Ising model on the square lattice, with J₁, J₂, J₃, J₆ and J₇

The infinite square lattice consists of the integer points (x, y), with metric R² = x² + y². Each site has a spin σ = ±1, and H = Σ J σᵢσⱼ, counting each pair once, with couplings labelled by symmetry class.

class | R² | example | pairs per site
1 | 1 | (0,0) to (1,0) | 2
2 | 2 | (0,0) to (1,1) | 2
3 | 4 | (0,0) to (2,0) | 2
6 | 9 | (0,0) to (3,0) | 2
7 | 10 | (0,0) to (3,1) | 4

Bound the ground-state energy per site, E₀, for (J₁, J₂, J₃, J₆, J₇) = (−8, −1, 3, 3, 1), (12, 5, 1, −3, 1), (12, 9, 8, 1, −2) and (−4, 3, 3, 4, −2).

With spatial averages C = ⟨σᵢσⱼ⟩, the energy per site is E = 2J₁C₁ + 2J₂C₂ + 2J₃C₃ + 2J₆C₆ + 4J₇C₇. An inequality that holds in every state of a small cluster can be averaged over all the cluster's symmetry images. That makes it a linear constraint on these moments in any configuration, periodic or not. Below, a, b, c, … are the values on a cluster's sites, in order, and brackets give the classes of their pairs. Each step adds a constraint that the last optimum violates, and minimizes E again. The steps were picked from a wider search, with the final certificate known.

For (−8, −1, 3, 3, 1), E = −16C₁ − 2C₂ + 6C₃ + 6C₆ + 4C₇. Term by term, E ≥ −34 at the moments (C₁, C₂, C₃, C₆, C₇) = (1, 1, −1, −1, −1).
On the straight row a (0,0), b (1,0), c (2,0) [ab, bc in class 1; ac in 3], ⟨(a−b+c)²⟩ = 3 − 4C₁ + 2C₃ ≥ 1, as the sum is odd, so L₁ = 1 − 2C₁ + C₃ ≥ 0. It was −2 at the last optimum; now linear programming gives E ≥ −22 at (1, 1, 1, −1, −1).
On the straight row a (0,0), b (1,0), c (3,0) [ab in 1; bc in 3; ac in 6], (a−b+c)² ≥ 1 gives L₂ = 1 − C₁ − C₃ + C₆ ≥ 0. It was −2; now E ≥ −58/3 at (1/3, 1, −1/3, −1, −1).
On (0,0), (3,1), (0,2) [ac in 3; ab, bc in 7], (a+b+c)² ≥ 1 gives L₃ = 1 + C₃ + 2C₇ ≥ 0. It was −4/3; now E ≥ −50/3 at (1/3, 1, −1/3, −1, −1/3).
On (0,0), (2,0), (1,1) [ac, bc in 2; ab in 3], (a+b−c)² ≥ 1 gives L₄ = 1 − 2C₂ + C₃ ≥ 0. It was −4/3; now E ≥ −46/3 at (1/3, 1/3, −1/3, −1, −1/3).
The certificate is E + 46/3 = (19/3)L₁ + (10/3)L₂ + 2L₃ + L₄ + (8/3)(1 + C₆), in which no term is negative. From above, a search of periodic cells suggests σ = −1 only where x − y ≡ 0, 1, 2 mod 6 (6-site cell). Per cell 4 of 12, 4 of 12, 8 of 12, 12 of 12 and 16 of 24 pairs are antiparallel, which matches the optimum, so E₀ = −46/3.
Relative to the ordering energy (a uniformly random configuration’s energy minus this one’s), 46/3, the gap went 122%, 43%, 26%, 8.7%, 0, and dropping one constraint reopens it to 83% (L₁), 43% (L₂), 17% (L₃) or 8.7% (L₄). For general couplings the multipliers are (J₂ + 2J₃ − 2J₁ − 2J₇)/3 on L₁, (4J₇ − 2J₁ − 2J₂ − 4J₃)/3 on L₂, 2J₇ on L₃, −J₂ on L₄ and (2J₁ + 2J₂ + 4J₃ + 6J₆ − 4J₇)/3 on (1 + C₆). Varying J₂ alone, the proof holds for −5 ≤ J₂ ≤ 0. Below −5 the structure is beaten by σ = −1 only where x − y ≡ 0, 1, 2, 3 mod 8 (8-site cell), with moments (1/2, 1/2, 0, −1/2, −1/2). Above 0 it is beaten by σ = −1 only at (0,−1), (1,−1), (−1,0), (0,0), (1,0), (−1,1), (0,1), (1,1), (2,2), with periods (3,3), (3,−3) (18-site 3√2×3√2 cell), with moments (1/3, 1/9, −1/3, −1, −1/3).

For (12, 5, 1, −3, 1), E = 24C₁ + 10C₂ + 2C₃ − 6C₆ + 4C₇. With L₁ to L₄, E ≥ −42 at (−1, −1, −1, 1, 0).
On (0,0), (1,0), (0,1) [ab, ac in 1; bc in 2], (a+b+c)² ≥ 1 gives L₅ = 1 + 2C₁ + C₂ ≥ 0. It was −2; now E ≥ −22 at (−1, 1, 1, 1, −1).
On the sites of L₂, (a+b−c)² ≥ 1 gives L₆ = 1 + C₁ − C₃ − C₆ ≥ 0. It was −2; now E ≥ −102/5 at (−3/5, 1/5, −3/5, 1, −1/5).
On the sites of L₁, (a+b+c)² ≥ 1 gives L₇ = 1 + 2C₁ + C₃ ≥ 0. It was −4/5; now E ≥ −58/3 at (−1/3, −1/3, −1/3, 1, −1/3).
On the centred square a (0,−1), b (−1,0), c (0,0), d (1,0), e (0,1) [ac, bc, cd, ce in 1; ab, ad, be, de in 2; ae, bd in 3], ⟨(a+b+c+d+e)²⟩ = 5 + 8C₁ + 8C₂ + 4C₃ ≥ 1, so L₈ = 1 + 2C₁ + 2C₂ + C₃ ≥ 0. It was −2/3; now E ≥ −17 at (−1/2, 0, 0, 1/2, −1/2).
On a (0,0), b (1,0), c (2,0), d (0,1), e (1,1), f (2,1), g (1,3) [ab, ad, bc, be, cf, de, ef in 1; ae, bd, bf, ce in 2; ac, df, eg in 3; af, cd, dg, fg in a further class 4, with R² = 5; bg in 6; ag, cg in 7], ⟨(a+2b+c+d+2e+f−g)²⟩ = 13 + 28C₁ + 16C₂ − 4C₆ − 4C₇ ≥ 1, so L₉ = 3 + 7C₁ + 4C₂ − C₆ − C₇ ≥ 0. It was −1/2; now E ≥ −16 at (−1/3, 0, −1/3, 1, −1/3).
On a (0,−1), b (1,−1), c (−1,0), d (0,0), e (1,0), f (2,0), g (0,1), k (1,1), add these lines, whose means follow the arrows:
  8de + 6(ad + be + dg + ek) + 4(cd + ef) + 2(ab + gk) → 44C₁
  4(ae + bd + dk + eg) + 3(ac + bf + cg + fk) → 28C₂
  4(ag + bk) → 8C₃
  −4cf → −4C₆
  2(ak + bg) − (af + bc + ck + fg) → 0, in class 4
Over 2⁸ states the least sum is −20, so L₁₀ = 5 + 11C₁ + 7C₂ + 2C₃ − C₆ ≥ 0. It was −1/3; now E ≥ −78/5 at (−3/5, 1/5, 1/5, 1/5, −3/5).
On a (1,−1), b (0,0), c (1,0), d (2,0), e (−1,1), f (0,1), g (1,1), k (0,2), l (2,2), add:
  4(bc + bf + cg + fg) + ac + cd + ef + fk → 20C₁
  4(bg + cf) + ab + ad + be + dg + ek + gk − 2gl → 12C₂
  ag + bd + bk + dl + eg + kl → 6C₃
  ak + al + de + el → 4C₇
  af + ce + ck + df − 2(cl + fl) → 0, in class 4
  ae + dk − 2bl → 0, in a further class 5, with R² = 8
Over 2⁹ states the least sum is −10, so L₁₁ = 5 + 10C₁ + 6C₂ + 3C₃ + 2C₇ ≥ 0. It was −2/5; now E ≥ −140/9 at (−4/9, 1/9, −1/9, 2/3, −4/9).
The certificate is E + 140/9 = (17/9)L₃ + (14/3)L₆ + (16/9)L₇ + (4/3)L₁₀ + (1/9)L₁₁. Take σ = −1 only at (2,−1), (0,0), (2,0), (1,1), (0,2), (2,2), (2,3), (0,4), (1,4), with periods (3,0), (0,6) (18-site cell). Per cell 26 of 36, 16 of 36, 20 of 36, 6 of 36 and 52 of 72 pairs are antiparallel, which matches the optimum, so E₀ = −140/9.
Relative to the ordering energy, 140/9, the gap went 170%, 41%, 31%, 24%, 9.3%, 2.9%, 0.29%, 0, and dropping one constraint reopens it to 5.7% (L₃), 41% (L₆), 4.6% (L₇), 2.9% (L₁₀) or 0.29% (L₁₁). The simpler choice of σ = −1 only where 4x − y ≡ 0, 1, 3, 6, 8, 10 mod 12 (12-site cell) has moments (−1/2, 1/6, 0, 1/2, −5/12), so the certificate's nonzero terms are L₃ = 1/6, L₁₀ = 1/6 and L₁₁ = 1/6, and it lies (17/9)·(1/6) + (4/3)·(1/6) + (1/9)·(1/6) = 5/9 above the lower bound.

For (12, 9, 8, 1, −2), E = 24C₁ + 18C₂ + 16C₃ + 2C₆ − 8C₇. With L₁ to L₁₁, E ≥ −26 at (0, 0, −1, −1, 1).
On the sites of L₃, (a−b+c)² ≥ 1 gives L₁₂ = 1 + C₃ − 2C₇ ≥ 0. It was −2; now E ≥ −18 at (−1/2, 0, 0, −1, 1/2).
On the sites of L₂, (a+b+c)² ≥ 1 gives L₁₃ = 1 + C₁ + C₃ + C₆ ≥ 0. It was −1/2; now E ≥ −118/7 at (−3/7, 0, −1/7, −3/7, 3/7).
On a (0,−1), b (−3,0), c (−2,0), d (−1,0), e (0,0), f (1,0), g (2,0), k (3,0), l (0,1), add:
  3(de + ef) + 2(ae + el) + bc + cd + fg + gk → 14C₁
  ad + af + dl + fl → 4C₂
  2(al + df) + bd + ce + eg + fk → 8C₃
  cf + dg → 2C₆
  −(ab + ak + bl + kl) → −4C₇
Over 2⁹ states the least sum is −8, so L₁₄ = 4 + 7C₁ + 2C₂ + 4C₃ + C₆ − 2C₇ ≥ 0. It was −6/7; now E ≥ −16 at (−3/10, −3/10, 1/5, −9/10, 3/5).
The certificate is E + 16 = 8L₈ + 3L₁₂ + L₁₃ + L₁₄. Take σ = −1 only where x − y ≡ 0, 1 mod 4 (4-site cell). Per cell 4 of 8, 4 of 8, 8 of 8, 4 of 8 and 8 of 16 pairs are antiparallel, and the moments are (0, 0, −1, 0, 0), so E₀ = −16.
Relative to the ordering energy, 16, the gap went 63%, 13%, 5.4%, 0, and dropping one constraint reopens it to 54% (L₈), 28% (L₁₂), 4.2% (L₁₃) or 5.4% (L₁₄). The simpler choice of σ = −1 only where x + y ≡ 0 mod 2 (2-site √2×√2 cell) has moments (−1, 1, 1, −1, 1), so the certificate's nonzero term is L₈ = 2, and it lies 8·2 = 16 above the lower bound.

For (−4, 3, 3, 4, −2), E = −8C₁ + 6C₂ + 6C₃ + 8C₆ − 8C₇. With L₁ to L₁₄, E ≥ −58/3 at (1/3, −2/3, −1/3, −1, 1/3).
On (0,0), (3,0), (0,1) [ac in 1; ab in 6; bc in 7], (a+b−c)² ≥ 1 gives L₁₅ = 1 − C₁ + C₆ − C₇ ≥ 0. It was −2/3; now E ≥ −14 at (1/2, −1, 0, −1/2, 0).
On the sites of L₄, (a+b+c)² ≥ 1 gives L₁₆ = 1 + 2C₂ + C₃ ≥ 0. It was −1; now E ≥ −64/5 at (1/5, −1/5, −3/5, −3/5, 1/5).
On the sites of L₈, ⟨(a+b−c+d+e)²⟩ = 5 − 8C₁ + 8C₂ + 4C₃ ≥ 1, so L₁₇ = 1 − 2C₁ + 2C₂ + C₃ ≥ 0. It was −2/5; now E ≥ −12 at (0, −1/3, −1/3, −2/3, 1/3).
On (0,0), (3,0), (1,3) [ab in 6; ac in 7; bc in a further class 8, with R² = 13], (a+b−c)² ≥ 1 gives 1 + C₆ − C₇ − C₈ ≥ 0. On a (0,0), b (3,0), c (0,1), d (3,1), e (0,2), f (3,2) [ac, bd, ce, df in 1; ae, bf in 3; ab, cd, ef in 6; ad, bc, cf, de in 7; af, be in 8], ⟨(a+b−c−2d+e+f)²⟩ = 9 − 12C₁ + 4C₃ + 8C₆ − 12C₇ + 4C₈ ≥ 1, so 2 − 3C₁ + C₃ + 2C₆ − 3C₇ + C₈ ≥ 0. Adding these two cancels C₈ and leaves L₁₈ = 3 − 3C₁ + C₃ + 3C₆ − 4C₇ ≥ 0. It was −2/3; now E ≥ −11 at (0, −1/2, 0, −1, 0).
On a (1,−1), b (0,0), c (1,0), d (2,0), e (−1,1), f (0,1), g (1,1), k (2,1), l (3,1), m (0,2), o (1,2), p (2,2), r (1,3), add:
  −(bc + bf + cd + cg + dk + fg + fm + gk + go + kp + mo + op) → −12C₁
  2(bg + cf + ck + dg + fo + gm + gp + ko) + ab + ad + be + dl + em + lp + mr + pr → 24C₂
  2(co + fk) + ag + bd + bm + dp + eg + gl + gr + mp → 12C₃
  ao + cr + ek + fl → 4C₆
Over 2¹³ states the least sum is −12, so L₁₉ = 3 − 3C₁ + 6C₂ + 3C₃ + C₆ ≥ 0. It was −1; now E ≥ −10 at (1/3, 0, −1/3, −1, −1/3).
The certificate is E + 10 = L₁₃ + 2L₁₈ + L₁₉. Take σ = −1 only at (1,−2), (2,−2), (0,−1), (−1,0), (0,0), (4,0), (0,1), (1,1), (2,1), (1,2), (2,2), (3,2), (−1,3), (3,3), (4,3), (−1,4), (0,5), (1,5), with periods (6,0), (2,6) (36-site cell). Per cell 28 of 72, 36 of 72, 56 of 72, 60 of 72 and 76 of 144 pairs are antiparallel, and the moments are (2/9, 0, −5/9, −2/3, −1/18), so E₀ = −10.
Relative to the ordering energy, 10, the gap went 93%, 40%, 28%, 20%, 10%, 0, and dropping one constraint reopens it to 7.8% (L₁₃), 16% (L₁₈) or 10% (L₁₉). The simpler choice of σ = −1 only where 4x − y ≡ 0, 1, 2, 5, 6, 9, 10, 11, 15, 16, 19, 20 mod 24 (24-site cell) has moments (1/4, 0, −1/2, −3/4, −1/6), so the certificate's nonzero term is L₁₈ = 1/6, and it lies 2·(1/6) = 1/3 above the lower bound.

The searches whose results were kept took 1 s.